Weighted Anderson clusters for the spin-1 Heisenberg zigzag ladder with unequal legs

Each cell n ∈ ℤ has spins aₙ and bₙ of length 1 (ħ = 1), and

H = Σₙ [aₙ·bₙ + bₙ·aₙ₊₁ + 0.5 aₙ·aₙ₊₁ + 0.25 bₙ·bₙ₊₁].

Bound the ground-state energy per cell, e, by sharing each coupling among its copies in a finite cluster, equally and then optimally.

Gaps come from the printed, rounded bounds.

If the translates of K add up to H, then e is at least K's lowest level. All bounds are verified and rounded outwards. On the consecutive sites a₁, b₁, a₂, b₂ (written a₁…b₂), equal shares give

K = (1/2) (a₁·b₁ + a₂·b₂ + a₁·a₂) + b₁·a₂ + (1/4) b₁·b₂.

The sectors of K begin at −2.25 for total spin 0 (3 multiplets), −2.431 for 1 (6), −2.103 for 2 (6), −0.157 for 3 (3) and 2.75 for 4 (1). So e ≥ −2.431.

The lowest multiplet has ⟨a₁·b₁⟩ = −1.15 and ⟨a₂·b₂⟩ = −1.28. To first order, moving part of a positive coupling to a copy with a higher mean raises the level. Optimizing and rounding gives

K = 0.6 a₁·b₁ + 0.4 a₂·b₂ + b₁·a₂ + 0.5 a₁·a₂ + 0.25 b₁·b₂.

The sectors of K begin at −2.25 for total spin 0, −2.423 for 1, −2.016 for 2, −0.133 for 3 and 2.75 for 4. So e ≥ −2.423.

Matrix-product states of bond dimension χ give e ≤ −2.333 (χ = 2), −2.336 (χ = 4), −2.3435 (χ = 8) and −2.3454 (χ = 16 to 48). For 7 of the 12 clusters tried, picked by their results, the table has the lower bound with equal shares, that level's total spin, and the bound with optimized shares. A gap is the distance to −2.3454 as a fraction of |e| ≈ 2.3454.

cluster | spins | states | equal shares | total spin | gap | optimized | gap | time
a₁…b₂ | 4 | 81 | −2.431 | 1 | 3.6% | −2.423 | 3.3% | 0.02 s
a₁…a₃ | 5 | 243 | −2.495 | 0 | 6.4% | −2.383 | 1.6% | 0.03 s
a₁…b₃ | 6 | 729 | −2.391 | 1 | 1.9% | −2.358 | 0.54% | 0.1 s
a₁…a₄ | 7 | 2187 | −2.406 | 0 | 2.6% | −2.3495 | 0.17% | 0.3 s
a₁…b₄ | 8 | 6561 | −2.374 | 0 | 1.2% | −2.3492 | 0.16% | 1 s
a₁…a₅ | 9 | 19683 | −2.372 | 0 | 1.1% | −2.3478 | 0.10% | 5 s
b₁…b₅ | 9 | 19683 | −2.430 | 0 | 3.6% | −2.3490 | 0.15% | 5 s

So −2.3478 ≤ e ≤ −2.3454. The lower bound comes from the row a₁…a₅, by a separate certificate that is not printed. Optimized, a₁…b₃ already beats the −2.372 of nine spins with equal shares. The cluster b₁…b₅, which cuts a₁·b₁, a₁·a₂, b₀·b₁ on the left and b₅·a₆, a₅·a₆, b₅·b₆ on the right, leaves an optimized gap of 0.0036, which is 1.5 times the 0.0024 of a₁…a₅, which cuts b₀·a₁, a₀·a₁, b₀·b₁ on the left and a₅·b₅, a₅·a₆, b₄·b₅ on the right. On a₁…a₄ optimizing gains 0.0565. With the rest kept equal, reweighting aₙ·bₙ and bₙ·aₙ₊₁ alone recovers 95% of the unrounded gain; aₙ·aₙ₊₁ alone, 16%; bₙ·bₙ₊₁ alone, under 0.1% (separate gains need not add up).

On a₁…a₅, the rounded shares below, listed from left to right, prove e ≥ −2.3481. This cluster's −2.3478 in the table above uses the shares before rounding. At the optimum, some state of the lowest level gives all copies of a term one mean. The means are uncertified.

term | copies' means at equal shares | new shares | common mean at the optimum | trial state
aₙ·bₙ | −1.59, −1.34, −1.26, −1.12 | 0.09, 0.33, 0.39, 0.19 | −1.310 | −1.316
bₙ·aₙ₊₁ | −1.12, −1.26, −1.34, −1.59 | 0.19, 0.39, 0.32, 0.1 | −1.310 | −1.316
aₙ·aₙ₊₁ | 0.54, 0.32, 0.32, 0.54 | 0.07, 0.18, 0.18, 0.07 | 0.353 | 0.373
bₙ·bₙ₊₁ | 0.29, 0.27, 0.29 | 0.07, 0.11, 0.07 | 0.384 | 0.398

Periodic rings have the uncertified energies per cell −2.3358 for 3 cells (above [−2.3478, −2.3454]), −2.3472 for 4 (inside) and −2.3461 for 5 (inside).

With coupling J on bₙ·bₙ₊₁, the cluster a₁…b₂ has these rounded best shares. The upper bounds use χ ≤ 16.

J | equal-share bound | shares of aₙ·bₙ | e ≥ | e ≤
0.125 | −2.485 | 0.75, 0.25 | −2.450 | −2.401
0.375 | −2.433 | 0.52, 0.48 | −2.433 | −2.303
0.5 | −2.5 | 0.5, 0.5 | −2.5 | −2.282
0.75 | −2.749 | 0.45, 0.55 | −2.746 | −2.324